Casimir bounds for Cr₈ as an 8-site fragment of the triangular lattice

All 8 sites are Cr³⁺ (s = 3/2). H = Σ J Sᵢ·Sⱼ over 11 bonds (model values, cm⁻¹):
J = 10 on 1–4, 3–4, 5–6, 5–8
J = 4 on 2–3, 2–5, 2–6, 3–6, 3–7, 4–7, 6–7
Bound E₀, the lowest of its 65,536 energies, by splitting H into solvable pieces.

Bounds are rounded outwards (lower ones down, upper ones up). Gaps, the slack and its shares come from the printed numbers.

If H is a sum of pieces, E₀ is at least the sum of their lowest eigenvalues. S(A) sums the spins on the sites A, so S(A)² = Σ s(s+1) + 2Σ Sᵢ·Sⱼ. Two such spins of sizes a and b, coupled to c (written a ⊗ b → c), have S(A)·S(B) = [c(c+1) − a(a+1) − b(b+1)]/2. Images are under (1 8)(2 7)(3 6)(4 5).

Minimizing each bond, E₀ ≥ −4×10×(3/2)×(3/2 + 1) − 7×4×(3/2)×(3/2 + 1) = −255. That would need S₃·S(2,4,6,7) = −4×3.75 = −15, below its minimum −10.5.

A star is a site with some of its neighbours. A linear program shares the couplings among stars:
  2 S₃·S(2,6,7) ≥ −2×(3/2)×(9/2 + 1) = −16.5; likewise S₆·S(2,3,7)
  4 S₄·S(1,3,7) ≥ −4×(3/2)×(9/2 + 1) = −33; likewise S₅·S(2,6,8)
  2 S₂·S(3,6) ≥ −2×(3/2)×(3 + 1) = −12; likewise S₇·S(3,6)
  6 S₄·S(1,3) ≥ −6×(3/2)×(3 + 1) = −36; likewise S₅·S(6,8)
Pairs in several pieces get their full J: 6 + 4 = 10 on 1–4, 3–4; 2×2 = 4 on 2–3, 2–6, 3–6 (and pairs equivalent by symmetry). So E₀ ≥ −2×16.5 − 2×33 − 2×12 − 2×36 = −195. No weights do better: ⟨Sᵢ·Sⱼ⟩ = −3.75 on 1–4, 2–6, 3–7, 5–8; −2.25 on 2–3, 2–5, 3–4, 3–6, 4–7, 5–6, 6–7 obeys all such inequalities at this energy. But it makes S(2,3,6)² = 11.25 + 2×(−2×2.25 − 3.75) = −5.25, below its minimum 0.75.

Adding triangles:
  2 S₂·S(3,5) ≥ −2×(3/2)×(3 + 1) = −12; likewise S₇·S(4,6)
  S(2,3,6)² ≥ (1/2)×(3/2) = 0.75; likewise S(3,6,7)²
  S(2,5,6)² ≥ (1/2)×(3/2) = 0.75; likewise S(3,4,7)²
  8 S₄·S(1,3) ≥ −8×(3/2)×(3 + 1) = −48; likewise S₅·S(6,8)
  2 S₁·S₄ ≥ −2×(3/2)×(3/2 + 1) = −7.5; likewise S₅·S₈
Pairs in several pieces get their full J: 8 + 2 = 10 on 1–4, 3–4; 2×2 = 4 on 2–3, 2–5, 2–6, 3–6 (and pairs equivalent by symmetry). Subtract the squares' s(s+1) terms, 12×3.75 = 45. So E₀ ≥ −2×12 + 2×0.75 + 2×0.75 − 2×48 − 2×7.5 − 45 = −177. Bicliques such as S(2,6)·S(3,5) gain nothing.

S(A)², S(B)² and S(A)·S(B) commute, so mixed pieces are solvable too, bonded or not:
  2 S₃·S(2,4,6,7) + (3/8) S(2,4,6,7)² is least at 3/2 ⊗ 4 → 5/2: 2×(−15/2) + (3/8)×20 = −15/2 [2 images]
  (13/4) S₄·S(1,3,7) + (13/24) S(1,3,7)² is least at 3/2 ⊗ 9/2 → 3: (13/4)×(−33/4) + (13/24)×(99/4) = −429/32 [2 images]
  −(13/12) S₁·S(3,7) + (13/48) S(3,7)² is least at 3/2 ⊗ 3 → 9/2: −(13/12)×(9/2) + (13/48)×12 = −13/8 [2 images]
  −(3/4) S₂·S(6,7) + (5/8) S(6,7)² is least at 3/2 ⊗ 0 → 3/2: −(3/4)×0 + (5/8)×0 = 0 [2 images]
  (19/4) S₄·S(1,3) ≥ −(19/4)×(3/2)×(3 + 1) = −57/2; likewise S₅·S(6,8)
  −(3/4) S₄·S(2,6) + (3/16) S(2,6)² is least at 3/2 ⊗ 3 → 9/2: −(3/4)×(9/2) + (3/16)×12 = −9/8 [2 images]
  2 S₁·S₄ ≥ −2×(3/2)×(3/2 + 1) = −15/2; likewise S₅·S₈
Pairs in several pieces get their full J: 13/12 − 13/12 = 0 on 1–3, 1–7; 19/4 + 13/4 + 2 = 10 on 1–4, 3–4; 2 + 5/4 + 3/4 = 4 on 2–3; 3/4 − 3/4 = 0 on 2–4, 3–5; 13/4 + 3/4 = 4 on 2–5; 2 + 13/12 + 3/4 + 13/24 + 3/8 − 3/4 = 4 on 2–6; 2×3/4 − 2×3/4 = 0 on 2–7; 2×2 = 4 on 3–6 (and pairs equivalent by symmetry). Subtract the squares' s(s+1) terms, (127/12)×(15/4) = 635/16. So E₀ ≥ −2×15/2 − 2×429/32 − 2×13/8 − 2×57/2 − 2×9/8 − 2×15/2 − 635/16 = −159.

Any state's mean energy bounds E₀ from above. A collinear state with 2, 4, 6, 8 down frustrates 2–6, 3–7 and gives −4×22.5 − 5×9 + 2×9 = −117. In a coupled state Sᵢ acts as gᵢS(A) (projection theorem), with g = 1 at first. Joining A to B adds the energy K times the product S(A)·S(B), where K = Σ J gᵢgⱼ over the bonds between them:
  Align S(1,3,7) to 9/2: g = 1/3, inner bonds 4×2.25 = 9.
  Align S(2,6,8) to 9/2: g = 1/3, inner bonds 4×2.25 = 9.
  S(1,3,7) with S₄, 9/2 ⊗ 3/2 → 3: product (12 − 24.75 − 3.75)/2 = −8.25, K = 2×10×(1/3) + 4×(1/3) = 8, energy −66; g scales by (24.75 − 8.25)/12 = 11/8 and −3/8.
  S(1,3,4,7) with S(2,6,8), 3 ⊗ 9/2 → 3/2: product (3.75 − 12 − 24.75)/2 = −16.5, K = 3×4×(1/3)×(11/24) = 11/6, energy −30.25; g scales by (12 − 16.5)/3.75 = −6/5 and 11/5.
  S(1,2,3,4,6,7,8) with S₅, 3/2 ⊗ 3/2 → 0: product (0 − 3.75 − 3.75)/2 = −3.75, K = 4×(11/15) + 2×10×(11/15) = 17.6, energy −66.
So E₀ ≤ 2×9 − 2×66 − 30.25 = −144.25, with S = 0.

method | certified E₀ | relative gap to −149.47
11 bonds | ≥ −255.00 | 71%
+ 38 stars | ≥ −195.00 | 30%
+ 4 triangles | ≥ −177.00 | 18%
+ 3 bicliques | ≥ −177.00 | 18%
14 pieces as above | ≥ −159.00 | 6.4%
SDP, ⟨O†O⟩ ≥ 0 for O linear in the spins (16 moments, <0.1 s) | ≥ −195.01 | 30%
SDP, O quadratic (230 moments, 0.1 s) | ≥ −150.14 | 0.45%
collinear | ≤ −117.00 | 22%
coupled | ≤ −144.25 | 3.5%
matrix-product state (44 multiplets kept, S = 0, 0.5 s) | ≤ −149.47 | 0

Uncertified ⟨Sᵢ·Sⱼ⟩, averaged over images, in the matrix-product state (coupled state in brackets): −3.07 (−2.75) on 1–4, −3.09 (−2.52) on 2–3, −1.84 (−2.75) on 2–5, 1.55 (2.25) on 2–6, −2.73 (−2.75) on 3–4, −1.64 (−2.52) on 3–6. The last split's slack, −149.47 + 159 = 9.53, divides among its pieces by how far their means in that state (from unrounded correlations) exceed their minima:
piece | mean | minimum | share with images
2 S₁·S₄ | −6.13 | −7.5 | 29%
4.75 S₄·S(1,3) | −27.51 | −28.5 | 21%
−0.75 S₂·S(6,7) + 0.625 S(6,7)² | 0.79 | 0 | 17%
3.25 S₄·S(1,3,7) + (13/24) S(1,3,7)² | −12.85 | −429/32 | 12%
2 S₃·S(2,4,6,7) + 0.375 S(2,4,6,7)² | −7.06 | −7.5 | 9%
−(13/12) S₁·S(3,7) + (13/48) S(3,7)² | −1.31 | −1.625 | 7%
−0.75 S₄·S(2,6) + 0.1875 S(2,6)² | −0.82 | −1.125 | 6%
Rounding makes the shares total 101%.